TM gap above band 2 of a rectangular photonic crystal of round rods, with plane group pg

Light in the plane of an infinite crystal obeys −∇²E = (2πν)² εE, for the field perpendicular to the plane, where ν is 1 over the vacuum wavelength. The cell is spanned by perpendicular vectors of lengths 1 and 1.5. With centres in fractional coordinates, ε = 9 in discs of radius 0.15 centred at (1/4, 0.85) and (3/4, 0.35); ε = 9 in discs of radius 0.07 centred at (0.3, 1/4) and (0.7, 3/4); and ε = 2 elsewhere. Bound max ν₂(k) and min ν₃(k) over the Brillouin zone.

Bounds, including that on |k|, are rounded outwards (lower ones down, upper ones up). So are the percentages that bound gap/midgap, which come from the printed bounds on ν.

Wave vectors are listed in the reciprocal basis, so exp(2πi G·r) is periodic for integers G = (h, j), and |G|² = h² + (4/9)j². The discs fill f = 2×π×0.15²/1.5 ≈ 0.09425 and 2×π×0.07²/1.5 ≈ 0.02053 of the cell. So ε has mean 2.803 and Fourier coefficients 7 × Σ f F S, where F = 2J₁(x)/x at x = 2π|G| × radius, and S is the mean of exp(−2πi G·r) over the centres. These are the first few, with each entry calculated from unrounded values:

G | G² | x | F | S | coefficient
(0, 1) | 4/9 | 0.63, 0.29 | 0.951, 0.989 | 0, 0 | 0
(1, 0) | 1 | 0.94, 0.44 | 0.893, 0.976 | 0, −0.309 | −0.043
(1, 1) | 13/9 | 1.13, 0.53 | 0.848, 0.965 | 0.809 − 0.588i, −0.951 | 0.321 − 0.329i
(0, 2) | 16/9 | 1.26, 0.59 | 0.815, 0.958 | −0.309 + 0.951i, −1 | −0.304 + 0.511i
(1, 2) | 25/9 | 1.57, 0.73 | 0.722, 0.934 | 0, 0.309 | 0.041
(2, 0) | 4 | 1.88, 0.88 | 0.617, 0.906 | −1, −0.809 | −0.512
(0, 3) | 4 | 1.88, 0.88 | 0.617, 0.906 | 0, 0 | 0

Write [g] for a function's matrix in the kept plane waves. Ritz's method, with [ε], gives upper bounds. By Cauchy–Schwarz, multiplication by a positive g is at least the operator that is [1/g]⁻¹ on those waves and 0 on the rest. Apply that to g = c − ε, with a constant c > 9. The omitted waves then decouple and see ε = c. So replacing [ε] by c − [1/g]⁻¹ gives lower bounds, so long as each omitted wave has |k + G|² ≥ cν².

Symmetry and time reversal leave 1/4 of the zone, a quadrilateral with corners Γ = (0, 0), Y = (0, 1/2), X = (1/2, 0) and S = (1/2, 1/2). There |k| ≤ 0.601, so c = (least omitted |G| − 0.601)²/0.55², rounded down, serves up to ν = 0.55. Where a coarse search puts the edges:

waves | next G² | c | ν₂ at (1/4, 0) | ν₃ at S | time
15 | 4 | 6.47 | ≤ 0.361, no lower bound | ≤ 0.391, no lower bound | 4 ms
47 | 97/9 | 23.7 | [0.3481, 0.3539] | [0.3807, 0.3889] | 10 ms
133 | 256/9 | 74 | [0.3524, 0.3536] | [0.38708, 0.38808] | 55 ms
349 | 676/9 | 215 | [0.35324, 0.35346] | [0.38777, 0.38796] | 0.7 s

With 349 waves, the symmetry points and corners have:

k | vacuum ν² | ν₂ | ν₃
Γ | 0, 4/9 (×2) | [0.342, 0.343] | [0.441, 0.442]
Y | 1/9 (×2), 1 (×2) | [0.196, 0.197] | [0.517, 0.518]
X | 1/4 (×2), 25/36 (×4) | [0.289, 0.290] | [0.448, 0.449]
S | 13/36 (×4) | [0.318, 0.319] | [0.387, 0.388]

The quadratic form is convex in k. So on a triangle, the top Ritz value in the centre's two lowest states is greatest at a corner, and bounds ν₂ from above. Five triangles give ν₂ ≤ 0.3727:

corners | its ν there
Γ, Y, (1/4, 1/4) | 0.3727, 0.2092, 0.3182
Γ, (1/4, 0), (1/4, 1/4) | 0.3524, 0.3649, 0.3294
(1/4, 0), X, (1/4, 1/4) | 0.3639, 0.3424, 0.3559
(1/4, 1/4), Y, S | 0.3199, 0.2033, 0.3490
(1/4, 1/4), X, S | 0.3686, 0.3287, 0.3434

For ν₃, take the lower-bound form, replace it by its tangent in k at the centre, and add a large penalty, of rank two, on its own two lowest states there. The least eigenvalue is then at most ν₃², and concave in k, so it's least at a corner. Five triangles give ν₃ ≥ 0.3368:

corners | its ν there
Γ, Y, (1/4, 1/4) | 0.4029, 0.5037, 0.4359
Γ, X, (1/4, 1/4) | 0.4049, 0.3368, 0.4341
(1/4, 1/4), Y, (1/4, 1/2) | 0.4372, 0.5087, 0.4632
(1/4, 1/4), (1/4, 1/2), S | 0.4401, 0.4605, 0.3514
(1/4, 1/4), X, S | 0.3971, 0.4170, 0.3501

Now bisect the worst cell repeatedly, each half keeping its parent's bound if that is better.

triangles | max ν₂ ≤ | min ν₃ ≥ | gap/midgap ≥ | time
2 + 2 | 0.4001 | 0.2957 | not proved | 0.9 s
5 + 5 | 0.3727 | 0.3368 | not proved | 2.9 s
20 + 20 | 0.3577 | 0.3837 | 7.0% | 14 s
80 + 80 | 0.3538 | 0.3877 | 9.1% | 53 s

So 0.3538 < ν < 0.3877 has no TM mode. Conversely ν₂ ≥ 0.3535 at (17/64, 0) and ν₃ ≤ 0.38796 at S, which encloses both edges and limits the ratio to 9.3%. Before rounding, the cutoff's uncertainty in those two levels makes up 82% of the enclosures' combined width. The Ritz states of ν₂ at (17/64, 0) and ν₃ at (1/2, 31/64) hold 72% and 24% of their electric energy where ε = 9.

TE modes fill this gap: band 2 runs from below 0.219 at Y to above 0.409 at Γ.

With 147 waves and other sizes:

radius | max ν₂ | min ν₃
0.135, 0.055 | [0.368, 0.371] | [0.399, 0.402]
0.145, 0.065 | [0.357, 0.360] | [0.391, 0.393]
0.155, 0.075 | [0.347, 0.349] | [0.381, 0.384]
0.165, 0.085 | [0.338, 0.340] | [0.371, 0.374]

Raising ε anywhere lowers every frequency, so 0.36 < ν < 0.381 stays free of TM modes even if each radius errs independently by up to 0.005.